Building the Kantorovich potential of four electrons on 9 sites of a square lattice

A finite lattice model has four electrons, at most one per site. The sites are A (0,0), B (1,0), C (2,0), D (0,1), E (1,1), F (2,1), G (0,2), H (1,2), J (2,2):

  A B C
  D E F
  G H J

The Coulomb pair energy 60/r is rounded to w = 60, 42, 30, 27, 21 at squared distances r² = 1, 2, 4, 5, 8. The mean occupations are ρ = A 0.5, B 0.4, C 0.25, D 0.95, E 0.5, F 0.25, G 0.5, H 0.4, J 0.25. A plan is a mixture of configurations (lists of occupied sites) with these means, and V is the least mean repulsion of any plan. No quantum state with these occupations has less.

The pair energies are
   B  C  D  E  F  G  H  J
A 60 30 60 42 27 30 27 21
B    60 42 60 42 27 30 27
C       27 42 60 21 27 30
D          60 30 60 42 27
E             60 42 60 42
F                27 42 60
G                   60 30
H                      60

Given any potential u on the sites, call a configuration's repulsion minus its sum of u its net energy. If c is the lowest of the 126 net energies, averaging gives V ≥ c + Σ u_i ρ_i. Start from the potential of ρ less the one unit of charge nearest the site (its own first), rounded: u = A 117, B 122, C 86, D 142, E 153, F 104, G 117, H 122, J 86. The lowest are ACEG, AEGJ, with c = 207 − 117 − 86 − 153 − 117 = −266, so V ≥ −266 + 495 = 229.

If every lowest configuration has at most k electrons in a set S, but ρ(S) > k, raising u on S by δ gains δ(ρ(S) − k), until a fuller configuration ties. Each step scans many sets for an S with a large gain. It lists the configurations that are lowest, then one that ties with them soonest and its present net energy.
1. S = DE has ρ = 1.45 but gets 1 from ACEG, AEGJ. ADEJ has 2 there, at 252 − 117 − 142 − 153 − 86 = −246, so δ = 20. Now u = (117, 122, 86, 162, 173, 104, 117, 122, 86), c = −286, V ≥ 238.
2. S = ABCDGHJ has ρ = 3.25 but gets 3 from ACEG, ADEJ, AEGJ, CDEG. ACDH has 4 there, at 213 − 117 − 86 − 162 − 122 = −274, so δ = 12. Now u = (129, 134, 98, 174, 173, 104, 129, 134, 98), c = −322, V ≥ 241.
3. S = ADFG has ρ = 2.2 but gets 2 from ACDH, ACEG, ADEJ, AEGJ, BDGJ, CDEG. ADFH has 3 there, at 228 − 129 − 174 − 104 − 134 = −313, so δ = 9. Now u = (138, 134, 98, 183, 173, 113, 138, 134, 98), c = −340, V ≥ 242.8.
4. S = BEH has ρ = 1.3 but gets 1 from ACDH, ACEG, ADEJ, ADFH, AEGJ, BDFG, BDGJ, CDEG. ADEH has 2 there, at 291 − 138 − 183 − 173 − 134 = −337, so δ = 3. Now u = (138, 137, 98, 183, 176, 113, 138, 137, 98), c = −343, V ≥ 243.7.
5. S = BCEFHJ has ρ = 2.05 but gets 2 from ACDH, ACEG, ADEH, ADEJ, ADFH, AEGJ, BDEG, BDFG, BDGJ, CDEG. BDFH has 3 there, at 228 − 137 − 183 − 113 − 137 = −342, so δ = 1. Now u = (138, 138, 99, 183, 177, 114, 138, 138, 99), c = −345, V ≥ 243.75.

The lowest configurations can now be mixed into ρ, and such a plan attains the bound:
probability | configuration | repulsion | sum of u
0.25 | ADEH | 60 + 42 + 27 + 60 + 42 + 60 = 291 | 636
0.2 | BDFG | 42 + 42 + 27 + 30 + 60 + 27 = 228 | 573
0.15 | BDGJ | 42 + 27 + 27 + 60 + 27 + 30 = 213 | 558
0.1 | ACDH | 30 + 60 + 27 + 27 + 27 + 42 = 213 | 558
0.1 | ADEJ | 60 + 42 + 21 + 60 + 27 + 42 = 252 | 597
0.1 | CDEG | 27 + 42 + 21 + 60 + 60 + 42 = 252 | 597
0.05 | ACEG | 30 + 42 + 30 + 42 + 21 + 42 = 207 | 552
0.05 | BDFH | 42 + 42 + 30 + 30 + 42 + 42 = 228 | 573
Hence V = 0.25·291 + 0.2·228 + 0.15·213 + 0.1·213 + 0.1·252 + 0.1·252 + 0.05·207 + 0.05·228 = 243.75, which is 58.4 below the mean field, Σ_{i<j} w_ij ρ_i ρ_j ≈ 302.15. Relative to that 58.4, the gap was 25% initially, 9.8% after step 1, 1.6% after step 3 and 0.086% after step 4.

Since c doesn't depend on ρ, the same u is a tangent bound for every other density:
charge moved | tangent bound | exact | an optimal plan
0.1 from B to A | 243.75 + 0.1·0 = 243.75 | 243.9 | 0.2 ADEH + 0.2 BDFG + 0.15 ACDH + 0.1 ADEJ + 0.1 BDGJ + 0.1 CDEG + 0.05 ADEG + 0.05 ADFH + 0.05 AEGJ
0.25 from D to A | 243.75 − 0.25·45 = 232.5 | 233.85 | 0.2 BDFG + 0.15 ABDH + 0.15 ACEG + 0.15 AEGJ + 0.1 ACDH + 0.1 ADEH + 0.1 ADEJ + 0.05 BDFH
0.3 from B to C | 243.75 − 0.3·39 = 232.05 | 232.8 | 0.35 CDEG + 0.25 ADFH + 0.15 ACDH + 0.1 BDGJ + 0.05 ADEJ + 0.05 AEGJ + 0.05 CDEJ
0.5 from D to G | 243.75 − 0.5·45 = 221.25 | 228.75 | 0.25 AEGJ + 0.25 BDGH + 0.15 ACEG + 0.1 AFGH + 0.1 BDFG + 0.1 CDEG + 0.05 BFGH